Laser alignment of singlet GeI₂ at 5 GW/cm²

Treat singlet GeI₂ as a rigid rotor with polarizabilities 23.91, 15.52 and 11.61 Å³ along its principal axes of inertia a, b and c (B3LYP/def2-TZVPPD), in a linearly polarized, nonresonant laser. With no angular momentum about the polarization, a state is a function of the polarization's direction n = (x, y, z) in that frame. In GHz, with L = −i n×∇ on the unit sphere, rounded rotational constants, a coupling of 0.3163 per Å³·GW/cm² and an isotropic shift dropped,

H = 3.45 L_x² + 0.482 L_y² + 0.423 L_z² − 19.5x² − 6.2y².

Ignoring nuclear spin, bound the ground level E, the distance δ to the lowest level that is odd under n → −n, and the alignment ⟨x²⟩. All claims are about this model, not about experiment.

Bounds, including derived ones, are rounded outwards (lower ones down, upper ones up). Percentages come from the printed numbers.

Write X = x², Y = y² and Z = z², so that X + Y + Z = 1. Since ‖(iL_x − w·yz)ψ‖² ≥ 0, L_x² ≥ w(Z − Y) − w²YZ for any real w, and cyclically for the other axes. The choices w = (−0.39, 5.62, −5.24) give

3.45 L_x² ≥ −1.3455(Z − Y) − 0.524745YZ,
0.482 L_y² ≥ 2.70884(X − Z) − 15.2236808ZX,
0.423 L_z² ≥ −2.21652(Y − X) − 11.6145648XY,

so H ≥ U ≈ −14.5746X − 7.071Y − 4.0543Z − 0.5247YZ − 15.2237ZX − 11.6146XY. A quadratic on a triangle is lowest at a corner, or at a stationary point of an edge or of the inside. The corners give −14.5746, −7.0710 and −4.0543, and the stationary points −14.9379 at (0.846, 0, 0.154), −14.9384 at (0.823, 0.177, 0) and −14.9401 at (0.833, 0.095, 0.073). Hence E ≥ −14.941, where the potential alone gives −19.5.

The table shows what each square is worth, with the other w's optimized again. If the w's add to zero, U is the local energy of the exponential of a quadratic form, as in Barta's method. Slack is the distance to the best upper bound below, −14.534336671, relative to the zero-point energy 4.97.

choice | bound | slack
all three free | −14.941 | 8.2%
sum zero: (−0.39, 5.6, −5.21) | −14.942 | 8.2%
without 3.45 L_x² | −14.956 | 8.5%
without 0.482 L_y² | −16.54 | 40%
without 0.423 L_z² | −16.11 | 32%

Here the third free parameter gains almost nothing over Barta's form.

From above, |x|⁵ has ⟨x²⟩ = 11/13 and energy 0.905·25/9 − 19.5·11/13 − 6.2/13, so E ≤ −14.463, too high by 1.4% of the zero-point energy. To converge, keep the spherical harmonics of one parity up to degree J (Ritz's upper bound), and among the rest replace the potential by −19.5. That lowers H and leaves only degree J + 2 coupled, while higher degrees lie above 0.423(J + 4)(J + 5) − 19.5.

J (even, odd) | E | odd level | δ | time
0, 1 | [−20, −8] | [−17.5, −12.0] | [−10, 8] | 10 ms
2, 3 | [−15.7, −13.6] | [−14.78, −14.28] | [−1.2, 1.5] | 10 ms
4, 5 | [−14.568, −14.478] | [−14.536, −14.521] | [−0.06, 0.05] | 10 ms
6, 7 | [−14.5348, −14.5330] | [−14.53168, −14.53150] | [0.0013, 0.0033] | 20 ms
8, 9 | [−14.534339, −14.534324] | [−14.5316436, −14.5316425] | [0.002680, 0.002697] | 30 ms
10, 11 | [−14.534336679, −14.534336616] | [−14.531643462, −14.531643457] | [0.00269315, 0.00269323] | 40 ms
12, 13 | [−14.534336672, −14.534336671] | [−14.531643461, −14.531643460] | [0.00269321, 0.00269322] | 70 ms

This passes the three squares at J = 4. Without the laser δ would be 0.905, so it is now 0.0030 of that. E is concave in the coefficient 19.5 of −x², with slope −⟨x²⟩. It is at least −14.36808 at 19.3 and −14.70082 at 19.7, and at most −14.53433 midway. So (−14.36808 + 14.53433)/0.2 ≤ ⟨x²⟩ ≤ (−14.53433 + 14.70082)/0.2, and the a axis of singlet GeI₂ has 0.8312 ≤ ⟨x²⟩ ≤ 0.8325. The last Ritz state has means (0.832, 0.087, 0.081) for (X, Y, Z), uncertified.

Gaps and ratios use the printed bounds unless stated. Intermediate decimals and uncertified values are each rounded from full precision.